Ground state of 12 particles with the Coulomb repulsion 1/r on an oblate spheroid

12 identical classical particles lie on the spheroid ρ² + (z/0.25)² = 1 (ρ is the distance from the z axis). Each of the 66 pairs adds v = 1/r, with r the straight-line distance. Enclose the lowest energy E₀ over all configurations.

Bounds are rounded outwards (lower ones down, upper ones up). Gaps come from the printed bounds.

The tangent in r² at r = 1.48 gives v ≥ 1.0135 − 0.15424r² (rounded outwards). All points lie in a ball of squared radius 1, so Σ_pairs r² ≤ 144, and E₀ ≥ 44.6. A regular 12-gon at ρ = 1 has the distances 0.518, 1, 1.414, 1.732, 1.932, 2. Unrounded, they give v = 1.9319, 1.0000, 0.70711, 0.57735, 0.51764, 0.50000, so E₀ ≤ 59.808.

The best of 600 numerical descents (point group C11v), with its particles grouped by place on the meridian, and with distances and energies from the unrounded positions:
particles | ρ | z | azimuths φ (°) | nearest r | Σv within
1 | 0 | 0.25 | – | 1.031 | 0
11 | 1 | −0.003 | 0 33 65 98 131 164 196 229 262 295 327 | 0.563 | 48.57851
Pairs between rows add 10.66534. The total, verified and rounded up, gives E₀ ≤ 59.2439.

Let K(x, x′) = Σ_m K_m(s, s′) cos m(φ − φ′), s being the place on the meridian. If each K_m is a positive semidefinite form in a few functions of s, then Σ_ij K, with i = j included, is a sum of squares. Subtracting it and sharing the one-body terms among the pairs gives E₀ ≥ 66 min [v − 2K(x, x′) + W(x) + W(x′)] with W = −K(x, x)/11. With functions adapted to the trial configuration above, a semidefinite program picks K at sampled positions, and the minimum is then bounded rigorously on small cells that cover all positions. Its dual, the relaxed optimum, is a pair distribution that no configuration need have. The table gives its (uncertified) particle count and mean z in zones cut midway between the rows above, omitting zones with under 0.01 and merging neighbours whose means nearly coincide. Gaps are relative to 12a|v′(a)| = 21.3, with a = 0.563 the median nearest distance.
functions for m = 0, 1, … | relaxed optimum | lower bound | gap | seconds
3 1 1 1 | 12 at ≈0 | 54.24 | 23% | 6.6
4 3 1 1 1 | 12 at ≈0 | 56.47 | 13% | 7.7
6 3 3 3 1 1 1 1 | 0.72 at 0.25, 11.28 at −0.01 | 59.035 | 0.98% | 9.6
8 6 5 4 3 3 2 1 1 1 1 | 0.79 at 0.25, 11.21 at −0.01 | 59.2403 | 0.017% | 11

A harmonic costs nothing on a thin ring where its own sum vanishes. On the trial's largest row, the unrounded angles give Σ_ij cos m(φ − φ′) = 0 for m = 1 to 10. Most of the best kernel's gap of 0.0036 is lost in passing from sampled positions to whole cells.

The number n of particles with z > 0.25 cos(3π/16) ≈ 0.208 is 1 in the trial and 0.79 in the best kernel's relaxed optimum. Once n is fixed, pairs with two, one or no particles there can have separate minima. For n = 1 a new kernel gives 11 × 0.9411328 + 55 × 0.8888213 ≥ 59.2376. One more kernel is made for n = 0 and one for n = 2 to 12 together (27 s in all), and each n takes the best bound from any kernel, the earlier ones included:
n | E, at least
0 to 1 | 59.2403
2 | 59.9509
3 | 60.8124
4 to 12 | 61.6079
Bounds above 59.2439 rule out all but n = 0 and 1 for a ground state. In all, 59.2403 ≤ E₀ ≤ 59.2439, a gap of 0.017% against the tangent's 69%.